Temple and Schur bounds for Mn₃Fe₂ as a trigonal bipyramid without equatorial bonds

Sites 1, 2, 3 are Mn³⁺ (s = 2); sites 4, 5 are Fe³⁺ (s = 5/2). H = Σ J Sᵢ·Sⱼ over 6 bonds (model values, cm⁻¹):
J = 20 on 1–5, 2–5, 3–4, 3–5
J = 18 on 2–4
J = 15 on 1–4
Bound E(S), the lowest energy of total spin S, and find the ground state's spin.

Bounds are rounded outwards (lower ones down, upper ones up), and the squared elements w and the terms of Schur's sum are rounded up. Errors and differences come from the printed numbers.

With S(…) summing spins, H is H₀ = 20 S(1,2,3)·S(4,5) plus V = −5 S₁·S₄ − 2 S₂·S₄. If S(1,3), S(1,2,3) and S(4,5) have spins a, b and c, H₀ has Kambe's levels ε = −10 b(b+1) − 10 c(c+1) + 10 S(S+1). Piece by piece,
  −5 S₁·S₄ ≥ −5×2×(5/2) = −25
  −2 S₂·S₄ ≥ −2×2×(5/2) = −10
So V ≥ −25 − 10 = −35.

By Weyl, a sector's nth level is at least its nth ε − 35; ρ is this bound for n = 2. Its first Kambe state has ⟨H⟩ = η ≥ E, where each bond of V adds J × projection factors × the dot product of the groups it joins. V's squared elements w to other states follow from 6j symbols, and only nonzero ones are listed. Temple gives E ≥ η − Σw/(ρ − η) if η < ρ. The Schur complement gives E ≥ L if L < ρ and Σ w/(ε − 35 − L) ≤ η − L.

S = 1, 51 multiplets: (a, b, c) = (4, 6, 5) at ε = −700, (3, 5, 5) at −580, (4, 5, 5) at −580, (2, 4, 5) at −480, …
  η = −700 − 5×(1/3)×(1/2)×(−35) − 2×(1/3)×(1/2)×(−35) = −3955/6, between −659.1667 and −659.1666, and ρ = −615.
  To (3, 5, 5) at −580: w = 5²×65/264 < 6.156
  To (4, 5, 5) at −580: w = (−5 + 2×2)²×65/792 < 0.08208
  To (3, 5, 4) at −480: w = 5²×65/44 < 36.94
  To (4, 5, 4) at −480: w = (−5 + 2×2)²×65/132 < 0.4925
  Temple: E ≥ −659.1667 − 43.67058/44.1666 ≥ −660.156.
  Schur: L = −659.566 works, as 6.156/44.566 + 0.08208/44.566 + 36.94/144.566 + 0.4925/144.566 ≤ 0.1382 + 0.0019 + 0.2556 + 0.0035 = 0.3992 ≤ 0.3993.

S = 2, 75 multiplets: (a, b, c) = (4, 6, 5) at ε = −660, (4, 6, 4) at −560, (3, 5, 5) at −540, (4, 5, 5) at −540, …
  η = −660 − 5×(1/3)×(1/2)×(−33) − 2×(1/3)×(1/2)×(−33) = −621.5, and ρ = −595.
  To (4, 6, 4) at −560: w = (−5 − 2)²×7/18 < 19.06
  To (3, 5, 5) at −540: w = 5²×63/88 < 17.9
  To (4, 5, 5) at −540: w = (−5 + 2×2)²×21/88 < 0.2387
  To (3, 5, 4) at −440: w = 5²×91/66 < 34.47
  To (4, 5, 4) at −440: w = (−5 + 2×2)²×91/198 < 0.4596
  Temple: E ≥ −621.5 − 72.1283/26.5 ≥ −624.222.
  Schur: L = −622.802 works, as 19.06/27.802 + 17.9/47.802 + 0.2387/47.802 + 34.47/147.802 + 0.4596/147.802 ≤ 0.6856 + 0.3745 + 0.005 + 0.2333 + 0.0032 = 1.3016 ≤ 1.302.

S = 0, 18 multiplets: (a, b, c) = (3, 5, 5) at ε = −600, (4, 5, 5) at −600, (2, 4, 4) at −400, (3, 4, 4) at −400, …
  η = −600 − 5×(3/10)×(1/2)×(−30) − 2×(2/5)×(1/2)×(−30) = −565.5. The lowest ε is degenerate, so Weyl's E ≥ −635 stands.

S = 3, 85 multiplets: (a, b, c) = (4, 6, 5) at ε = −600, (4, 6, 4) at −500, (3, 5, 5) at −480, (4, 5, 5) at −480, …
  η = −600 − 5×(1/3)×(1/2)×(−30) − 2×(1/3)×(1/2)×(−30) = −565, and ρ = −535.
  To (4, 6, 4) at −500: w = (−5 − 2)²×25/27 < 45.371
  To (3, 5, 5) at −480: w = 5²×15/11 < 34.091
  To (4, 5, 5) at −480: w = (−5 + 2×2)²×5/11 < 0.45455
  To (3, 5, 4) at −380: w = 5²×245/198 < 30.935
  To (4, 5, 4) at −380: w = (−5 + 2×2)²×245/594 < 0.41246
  Temple: E ≥ −565 − 111.26401/30 ≥ −568.709.
  Schur: L = −567.273 works, as 45.371/32.273 + 34.091/52.273 + 0.45455/52.273 + 30.935/152.273 + 0.41246/152.273 ≤ 1.40586 + 0.65218 + 0.0087 + 0.20316 + 0.00271 = 2.27261 ≤ 2.273.

Diagonalization certifies −659.408313 ≤ E(1) ≤ −659.408312. Errors from that upper end, relative to η − E ≈ −659.1666 + 659.408312 = 0.241712, with Schur and Ritz keeping the lowest Kambe states exactly:
  Weyl: ≥ −735 (31273%)
  Temple: ≥ −660.156 (309%)
  1 state: ≥ −659.566 (65%), ≤ −659.1666 (100%)
  3 states: ≥ −659.487 (33%), ≤ −659.222 (77%)
  8 states: ≥ −659.408411 (0.041%), ≤ −659.40775 (0.23%)
  11 states: ≥ −659.408358 (0.019%), ≤ −659.40802 (0.12%)
Second-order perturbation theory, −659.1666 − 6.156/120 − 0.08208/120 − 36.94/220 − 0.4925/220 ≈ −659.389, is too high by 8.0% of η − E.

For other spins Weyl gives E(4) ≥ −555 from (4, 6, 5), E(5) ≥ −455 from (4, 6, 5), E(6) ≥ −335 from (4, 6, 5), and no less for the rest. So S = 1 is lowest, by between −635 + 659.408312 = 24.408312 and −621.5 + 659.408313 = 37.908313 cm⁻¹.